The spin of three strongly repelling electrons on a ring of 9 sites

The nine sites have one orbital each, and the nine bonds are 1–2–…–9 and 1–9. The Hamiltonian is H = −t Σ hᵢⱼ + U Σ nᵢ↑nᵢ↓, where hᵢⱼ = Σσ (c†ᵢσ cⱼσ + h.c.) hops along a bond. Here t = 1, so energies are in units of t.

This finite Hubbard model holds three electrons, and E(S) is its lowest energy with total spin S. Which spin does the ground state have at large U, and from which U on can that be proved?

Each U that suffices for the proof is rounded up, and any U up to which a trial state wins is rounded down. Ratios come from the printed numbers.

The one-electron levels are −2, −1.5321 (twice), −0.3473 (twice), 1 (twice) and 1.8794 (twice). The fully polarized state fills the lowest three, for an energy of −5.0642 at any U. Let T be the hopping, P project on states with no doubly occupied site, and Q = 1 − P. At U = ∞ only PTP is left.

S | multiplets in P | in Q | lowest of T | lowest of PTP
1/2 | 168 | 72 | −5.5321 | −4.9277
3/2 | 84 | 0 | −5.0642 | −5.0642

The quartet wins at U = ∞, and since that state feels no repulsion, its energy E* ≈ −5.0642 is an upper bound at every U. For another spin, let γ be the height of PTP above E*, and κ the depth of T below E*, so that Q(H − E*)Q ≥ U − κ. With B = QTP, the Schur complement shows that this spin lies above E* once U > κ + ‖B(PTP − E*)⁻¹B†‖, and more crudely once U > κ + ‖B‖²/γ. For S = 1/2 the crude value is about 0.4679 + 8.28/0.1365. Keeping all of QHQ gives the exact U at which the spin passes E*. Each value is rounded up and verified (0.05 s in all), and covers every larger U.

S | κ | γ | ‖B‖² | U that suffices: crude | with the resolvent | with all of QHQ
1/2 | 0.4679 | 0.1365 | 8.28 | 61.2 | 10.5 | 6.75

So the ground state is a quartet for every U ≥ 6.75. The crude test asks for 9.1 times that, and the resolvent for 1.56 times. A trial state with S = 1/2 beats E* at U = 6.74 and below. Uncertified values of E(S) − E*, for the spins that depend on U, are:

U | S = 1/2
0.5 | −0.369
1 | −0.293
2 | −0.185
5 | −0.038
10 | 0.040
20 | 0.086

Other electron numbers N < 9 go the same way, where no spin has over 2600 multiplets. Near ties at U = ∞ are left undecided. Each other spin listed has no states in Q, and so stays above E* at every U.

N | E* | other S | κ | γ
2 | −3.7588 (S = 0) | 1 | −0.2267 | 0.2267
4 | −5.759 (S = 0 or 1, within 0.01) | – | – | –
5 | −5.759 (S = 1/2 or 5/2, within 0.01) | – | – | –